Testing whether energies add for a particle on the 4-sphere

(a) A particle on the unit 4-sphere has H = −∇² + V with V = 2 cos θ − 10 cos³θ (ħ²/2m = 1), where θ is the angle from a pole. E₀ is its lowest energy. The ground state has no node, so work among functions of θ alone. Here ∇²ψ = ψ″ + 3ψ′ cot θ, with weight sin³θ. With c = cos θ ∈ [−1, 1], V = 2c − 10c³. Let e₁ and e₂ be the corresponding energies with V replaced by V₁ = −10c³ and by V₂ = 2c. Prove or refute the claim E₀ ≥ e₁ + e₂.
(b) As in (a), with V = 10 cos θ − 10 cos³θ (which becomes 10c − 10c³) and V₂ = 10c.

Bounds are rounded outwards (lower ones down, upper ones up). Percentages and bounds on e₁ + e₂ come from the rounded numbers as printed.

(a) Adding the two Hamiltonians counts the kinetic energy twice, so the claim is not automatic. For real W(θ), integrating ‖ψ′ + Wψ‖² by parts gives H = A†A + U, with A = d/dθ + W and U = V + div W − W², where div W = W′ + 3W cot θ. As A†A ≥ 0, H ≥ inf U, and a number lies under U if the difference can be written with no negative term.

For V₁. Take ψ = 1 + 3c/2 + c², so that ψ′ = (−2c − 3/2) sin θ. Averaging over the normalized measure, ⟨cⁿ⁺²⟩/⟨cⁿ⟩ = (n + 1)/(n + 5) and odd moments vanish, so ⟨c²⟩ = 1/5, ⟨c⁴⟩ = 3/35 and ⟨c⁶⟩ = 1/21. Then
  norm = ⟨c⁴ + 3c³ + 17c²/4 + 3c + 1⟩ = 3/35 + 17/20 + 1 = 271/140
  kinetic = ⟨−4c⁴ − 6c³ + 7c²/4 + 6c + 9/4⟩ = −12/35 + 7/20 + 9/4 = 79/35
  potential = ⟨−10c⁷ − 30c⁶ − 85c⁵/2 − 30c⁴ − 10c³⟩ = −10/7 − 18/7 = −4
and e₁ ≤ (79/35 − 4)/(271/140) = −244/271 < −0.90.

For V₂. Take ψ = 1 − c/2, so that ψ′ = (1/2) sin θ. Averaging over the normalized measure, ⟨cⁿ⁺²⟩/⟨cⁿ⟩ = (n + 1)/(n + 5) and odd moments vanish, so ⟨c²⟩ = 1/5. Then
  norm = ⟨c²/4 − c + 1⟩ = 1/20 + 1 = 21/20
  kinetic = ⟨−c²/4 + 1/4⟩ = −1/20 + 1/4 = 1/5
  potential = ⟨c³/2 − 2c² + 2c⟩ = −2/5
and e₂ ≤ (1/5 − 2/5)/(21/20) = −4/21 < −0.19.

For V. With W = (bc² + a) sin θ, U = b²c⁶ + (2ab − b²)c⁴ + (6b − 10)c³ + (a² − 2ab)c² + (4a − 2b + 2)c − a², and inf U is largest near a = 0.359 and b = 1.60. For W = (5c²/3 + 1/3) sin θ,
  div W = 10c³ − 2c and W² = −25c⁶/9 + 5c⁴/3 + c² + 1/9
  U = 25c⁶/9 − 5c⁴/3 − c² − 1/9
  U + 32/45 = 25c⁶/9 − 5c⁴/3 − c² + 3/5 = (c² − 3/5)²(25c²/9 + 5/3) ≥ 0
so E₀ ≥ −32/45 > −0.72.

So e₁ + e₂ ≤ −1.09 < −0.72 ≤ E₀, and the claim is true here. Numerically (uncertified) e₁ ≈ −1.047, e₂ ≈ −0.195 and E₀ ≈ −0.358, so the sum is off by 12% of the zero-point energy (7.64).

(b) For V₁. Take ψ = 1 + c, so that ψ′ = −sin θ. Averaging over the normalized measure, ⟨cⁿ⁺²⟩/⟨cⁿ⟩ = (n + 1)/(n + 5) and odd moments vanish, so ⟨c²⟩ = 1/5 and ⟨c⁴⟩ = 3/35. Then
  norm = ⟨c² + 2c + 1⟩ = 1/5 + 1 = 6/5
  kinetic = ⟨−c² + 1⟩ = −1/5 + 1 = 4/5
  potential = ⟨−10c⁵ − 20c⁴ − 10c³⟩ = −12/7
and e₁ ≤ (4/5 − 12/7)/(6/5) = −16/21 < −0.76.

For V₂. Take ψ = 1 − 3c/2, so that ψ′ = (3/2) sin θ. Averaging over the normalized measure, ⟨cⁿ⁺²⟩/⟨cⁿ⟩ = (n + 1)/(n + 5) and odd moments vanish, so ⟨c²⟩ = 1/5. Then
  norm = ⟨9c²/4 − 3c + 1⟩ = 9/20 + 1 = 29/20
  kinetic = ⟨−9c²/4 + 9/4⟩ = −9/20 + 9/4 = 9/5
  potential = ⟨45c³/2 − 30c² + 10c⟩ = −6
and e₂ ≤ (9/5 − 6)/(29/20) = −84/29 < −2.89.

For V. With W = a sin θ, U = −10c³ + a²c² + (4a + 10)c − a², and inf U is largest near a = −0.685. For W = −(1/2) sin θ,
  div W = −2c and W² = 1/4 − c²/4
  U = −10c³ + c²/4 + 8c − 1/4
  U + 3 = −10c³ + c²/4 + 8c + 11/4 = 10(c + 1/2)²(1 − c) + (1/4)(c + 1)² ≥ 0
so E₀ ≥ −3.

So e₁ + e₂ ≤ −3.65 < −3.00 ≤ E₀, and the claim is true here. Numerically (uncertified) e₁ ≈ −1.047, e₂ ≈ −3.523 and E₀ ≈ −1.338, so the sum is off by 129% of the zero-point energy (2.51).